Ground-state bootstrap of a Kerr oscillator with three-photon driving

A bosonic mode a has, with no cut-off on the number of quanta,
  H = 0.25a†³a³ + 0.5a†²a² + (a†³ + a³) − 0.25(a†³a + a†a³).
Bound its lowest eigenvalue E₀ on both sides.

Bounds, including derived ones, are rounded outwards (lower ones down, upper ones up). Widths and growth factors come from the printed numbers, and keep two significant digits.

Means are taken in a ground state, averaged over complex conjugation, so they are real. The equation of motion is
  [a, H] = 0.75a†²a³ − 0.75a†²a + a†a² − 0.25a³ + 3a†²
For y(m, n) = ⟨a†ᵐaⁿ⟩, stationarity is the recursion
  0.75(m − n) y(m + 2, n + 2) − 0.25(m − 3n) y(m + 2, n) + 0.25(m − n)(3m + 3n + 1) y(m + 1, n + 1) − 0.25(3m − n) y(m, n + 2) − 3n y(m + 2, n − 1) + 3m y(m − 1, n + 2) + 0.75n(n − 1) y(m + 1, n − 1) + 0.25(m − n)(m² + mn + n² − m − n) y(m, n) − 0.75m(m − 1) y(m − 1, n + 1) − 3n(n − 1) y(m + 1, n − 2) + 3m(m − 1) y(m − 2, n + 1) + 0.25n(n − 2)(n − 1) y(m, n − 2) − 0.25m(m − 2)(m − 1) y(m − 2, n) − n(n − 2)(n − 1) y(m, n − 3) + m(m − 2)(m − 1) y(m − 3, n) = 0
Some of its first cases, as ⟨[O, H]⟩ = 0, are
  O = a: 0.75⟨a†²a³⟩ − 0.25⟨a³⟩ + 0.25⟨a†a²⟩ + 3⟨a²⟩ = 0
  O = a²: 1.5⟨a†²a⁴⟩ − 0.5⟨a⁴⟩ + 3.5⟨a†a³⟩ − 1.5⟨a†²a²⟩ + 6⟨a†a²⟩ + ⟨a²⟩ − 1.5⟨a†a⟩ + 6⟨a⟩ = 0
  O = a†a²: 0.75⟨a†³a⁴⟩ + 0.25⟨a†a⁴⟩ + 1.25⟨a†²a³⟩ − 3⟨a⁴⟩ + 6⟨a†a³⟩ − 0.5⟨a†a²⟩ + 6⟨a²⟩ = 0
  O = a³: 2.25⟨a†²a⁵⟩ − 0.75⟨a⁵⟩ + 7.5⟨a†a⁴⟩ − 2.25⟨a†²a³⟩ + 9⟨a†²a²⟩ + 4.5⟨a³⟩ − 4.5⟨a†a²⟩ + 18⟨a†a⟩ − 1.5⟨a⟩ + 6 = 0
No operator lowers the ground energy, so ⟨O†[H, O]⟩ ≥ 0:
  O = a: −0.75⟨a†³a³⟩ + ⟨a†a³⟩ − ⟨a†²a²⟩ − 3⟨a³⟩ ≥ 0
  O = a†: 0.75⟨a†³a³⟩ − ⟨a†a³⟩ + 3.25⟨a†²a²⟩ + 3⟨a³⟩ − 1.5⟨a²⟩ + 2⟨a†a⟩ ≥ 0
  O = a†a: ⟨a†a³⟩ − 9⟨a³⟩ ≥ 0
  O = a²: −1.5⟨a†⁴a⁴⟩ + 2⟨a†²a⁴⟩ − 3.5⟨a†³a³⟩ − 6⟨a†a⁴⟩ + 1.5⟨a†a³⟩ − ⟨a†²a²⟩ − 6⟨a³⟩ ≥ 0
  O = a†²: 1.5⟨a†⁴a⁴⟩ − 2⟨a†²a⁴⟩ + 15.5⟨a†³a³⟩ + 6⟨a†a⁴⟩ − 11.5⟨a†a³⟩ + 40⟨a†²a²⟩ + 18⟨a³⟩ − 12⟨a²⟩ + 25⟨a†a⟩ + 2 ≥ 0

For a short certificate, H equals −4.085 + v†Gv, where the positive pivots of G's Gaussian elimination show that it is a sum of squares:
  v = (a³, a², a†a, a†², a, a†, 1), G = [0.25, 0, 0, 0, −0.087, −0.05224, 0.7863; 0, 0.21228, −0.08088, 0.05224, 0.2504, 0.08041, 0.0664; 0, −0.08088, 0.2577, −0.08212, −0.35636, 0.1299, −0.5814; 0, 0.05224, −0.08212, 0.03002, 0.13329, −0.02394, 0.1693; −0.087, 0.2504, −0.35636, 0.13329, 0.62902, −0.07146, 0.4494; −0.05224, 0.08041, 0.1299, −0.02394, −0.07146, 0.156, −0.53142; 0.7863, 0.0664, −0.5814, 0.1693, 0.4494, −0.53142, 3.86896], pivots ≈ 0.25, 0.21, 0.23, 1.0×10⁻⁴, 0.0031, 1.9×10⁻⁴, 0.0031
So E₀ ≥ −4.085.

By themselves, squares O†O with O above degree 3 add nothing, since their leading terms can't cancel. They count in the rows that impose both ⟨O†O⟩ ≥ 0 and ⟨O†[H, O]⟩ ≥ 0. The table has the least and greatest ⟨H⟩ that the constraints allow, for all O up to a degree, from exactly checked semidefinite duals. The width between them is relative to 0.0406, the best upper bound's gain over the best coherent state, whose energy is about −4.

constraints | free moments | lower | upper | width | seconds
squares only | 15 | −4.0541 | none | — | 0.02
both, degree 3 | 18 | −4.0541 | −0.5619 | 86 | 0.08
both, degree 4 | 23 | −4.04075 | −1.1983 | 70 | 0.1
both, degree 5 | 28 | −4.04055527 | −3.4048 | 16 | 0.3
both, degree 6 | 33 | −4.0405549047 | −4.0405518 | 7.6×10⁻⁵ | 0.9
both, degree 7 | 38 | −4.0405549047 | −4.0405549046 | 2.5×10⁻⁹ | 2

A trial state with 70 oscillator states gives E₀ ≤ −4.0405549046. With constraints left out at degree 6, and a looser tolerance that alone can cost up to 5×10⁻¹⁰, each bound's distance from the opposite end of the best interval, [−4.0405549047, −4.0405549046], grows by the factor in brackets:

restriction | lower | upper
O above degree 3 only annihilates | −4.0431 (×2.5×10⁷) | −2.2383 (×5.8×10⁵)
O above degree 3 has at most one creation operator | −4.04068 (×1.3×10⁶) | −2.8322 (×3.9×10⁵)
⟨O†[H, O]⟩ ≥ 0 only to degree 5, stationarity kept | −4.0405549050 (×4.0) | −3.9505 (×29000)
⟨O†O⟩ only to degree 5 | −4.0405549083 (×37) | −3.8424 (×64000)

With ⟨H⟩ at most the trial state's energy, the constraints bound other means, beside uncertified values.

mean of | certified at degree 6 | an optimum with squares only
a†a | [2.45133, 2.45134] | 2.42
a†²a² | [6.09550, 6.09551] | 5.88
a† + a | [−3.11445, −3.11444] | −3.00
a†² + a² | [4.90658, 4.90659] | 4.72

The best coherent state, rounded to a = −1.6, gives E₀ ≤ −3.9976. The ratio ⟨a†²a²⟩/⟨a†a⟩² is in [1.0143, 1.0144], so the quanta are bunched. The variance of i(a† − a) is in [0.9960, 0.9961], below the vacuum's 1.